Weighted Anderson clusters for a spin-(3/2, ½, 2, ½) Heisenberg strip with four sites, one triangle and two squares per cell

Each cell n ∈ ℤ has spins aₙ, bₙ, cₙ and dₙ of lengths 3/2, ½, 2 and ½ (ħ = 1), and

H = Σₙ [aₙ·bₙ + 1.5 (aₙ·cₙ + cₙ·bₙ₊₁) + bₙ·dₙ + dₙ·aₙ₊₁ + bₙ·aₙ₊₁ + cₙ·dₙ].

Bound the ground-state energy per cell, e, by sharing each coupling among its copies in a finite cluster, equally and then optimally.

Gaps come from the printed, rounded bounds.

If the translates of K add up to H, then e is at least K's lowest level. All bounds are verified and rounded outwards. On the consecutive sites a₁, b₁, c₁, d₁, a₂, b₂ (written a₁…b₂), equal shares give

K = (1/2) (a₁·b₁ + a₂·b₂) + (3/2) (a₁·c₁ + c₁·b₂) + b₁·d₁ + d₁·a₂ + b₁·a₂ + c₁·d₁.

The lowest sectors of K begin at −11.9585 for total spin ½ (15 multiplets), −11.151 for 3/2 (25), −9.337 for 5/2 (26) and −6.538 for 7/2 (20). So e ≥ −11.959.

The lowest multiplet has ⟨a₁·b₁⟩ = 0.13 and ⟨a₂·b₂⟩ = −0.62. To first order, moving part of a positive coupling to a copy with a higher mean raises the level. Optimizing and rounding gives

K = a₁·b₁ + 1.5 a₁·c₁ + 1.5 c₁·b₂ + b₁·d₁ + d₁·a₂ + b₁·a₂ + c₁·d₁.

The lowest sectors of K begin at −11.783 for total spin ½, −11.574 for 3/2, −9.808 for 5/2 and −6.851 for 7/2. So e ≥ −11.783. This cluster's −11.781 in the table below uses the shares before rounding.

Matrix-product states of bond dimension χ give e ≤ −9.704 (χ = 2), −10.375 (χ = 4), −10.783 (χ = 8), −10.875 (χ = 16), −10.894 (χ = 32) and −10.896 (χ = 48). For 7 of the 12 clusters tried, picked by their results, the table has the lower bound with equal shares, that level's total spin, and the bound with optimized shares. A gap is the distance to −10.896 as a fraction of |e| ≈ 10.896.

cluster | spins | states | equal shares | total spin | gap | optimized | gap | time
a₁…b₂ | 6 | 640 | −11.959 | ½ | 9.8% | −11.781 | 8.1% | 0.05 s
d₁…b₃ | 7 | 1280 | −11.842 | 1 | 8.7% | −11.688 | 7.3% | 0.06 s
b₁…d₂ | 7 | 1600 | −12.119 | ½ | 11% | −11.624 | 6.7% | 0.06 s
a₁…c₂ | 7 | 3200 | −11.402 | ½ | 4.6% | −11.331 | 4.0% | 0.07 s
c₁…a₃ | 7 | 3200 | −11.660 | 5/2 | 7.0% | −11.554 | 6.0% | 0.1 s
c₁…b₃ | 8 | 6400 | −11.528 | 2 | 5.8% | −11.298 | 3.7% | 0.3 s
b₁…b₃ | 9 | 12800 | −11.434 | 5/2 | 4.9% | −11.186 | 2.7% | 0.8 s

So −11.186 ≤ e ≤ −10.896. The lower bound comes from the row b₁…b₃, whose shares are listed below. The cluster d₁…b₃, which cuts c₁·b₂, b₁·d₁, b₁·a₂, c₁·d₁ on the left and a₃·c₃, b₃·d₃, b₃·a₄ on the right, leaves an optimized gap of 0.792, which is 1.8 times the 0.435 of a₁…c₂, which cuts c₀·b₁, d₀·a₁, b₀·a₁ on the left and c₂·b₃, b₂·d₂, b₂·a₃, c₂·d₂ on the right. On a₁…c₂ optimizing gains 0.071. With the rest kept equal, reweighting aₙ·bₙ alone recovers 91% of the unrounded gain; aₙ·cₙ alone, 98% (separate gains need not add up).

On b₁…b₃, the rounded shares below, listed from left to right, prove e ≥ −11.186. At the optimum, some state of the lowest level gives all copies of a term one mean. The means are uncertified.

term | copies' means at equal shares | new shares | common mean at the optimum | trial state
aₙ·bₙ | −0.20, −0.81 | 0.79, 0.21 | −0.468 | −0.563
aₙ·cₙ | −4.34 | 1.5 | −4.211 | −4.180
cₙ·bₙ₊₁ | −1.43, −1.22 | 0.61, 0.89 | −1.321 | −1.330
bₙ·dₙ | −0.11, 0.002 | 0.58, 0.42 | −0.091 | −0.149
dₙ·aₙ₊₁ | −0.26, −0.94 | 0.55, 0.45 | −0.551 | −0.680
bₙ·aₙ₊₁ | −0.58, −0.46 | 0.41, 0.59 | −0.514 | −0.033
cₙ·dₙ | −1.45, −1.06 | 0.03, 0.97 | −1.263 | −1.206

With coupling J on aₙ·bₙ, bₙ·dₙ, dₙ·aₙ₊₁, bₙ·aₙ₊₁ and cₙ·dₙ, the cluster a₁…b₂ has these rounded best shares. The upper bounds use χ ≤ 16.

J | equal-share bound | shares of aₙ·bₙ | e ≥ | e ≤
0.25 | −9.632 | 0.25, 0 | −9.617 | −9.201
0.5 | −10.361 | 0.5, 0 | −10.305 | −9.666
1.5 | −13.645 | 1.5, 0 | −13.329 | −12.246
2 | −15.376 | 1.9, 0.1 | −14.905 | −13.714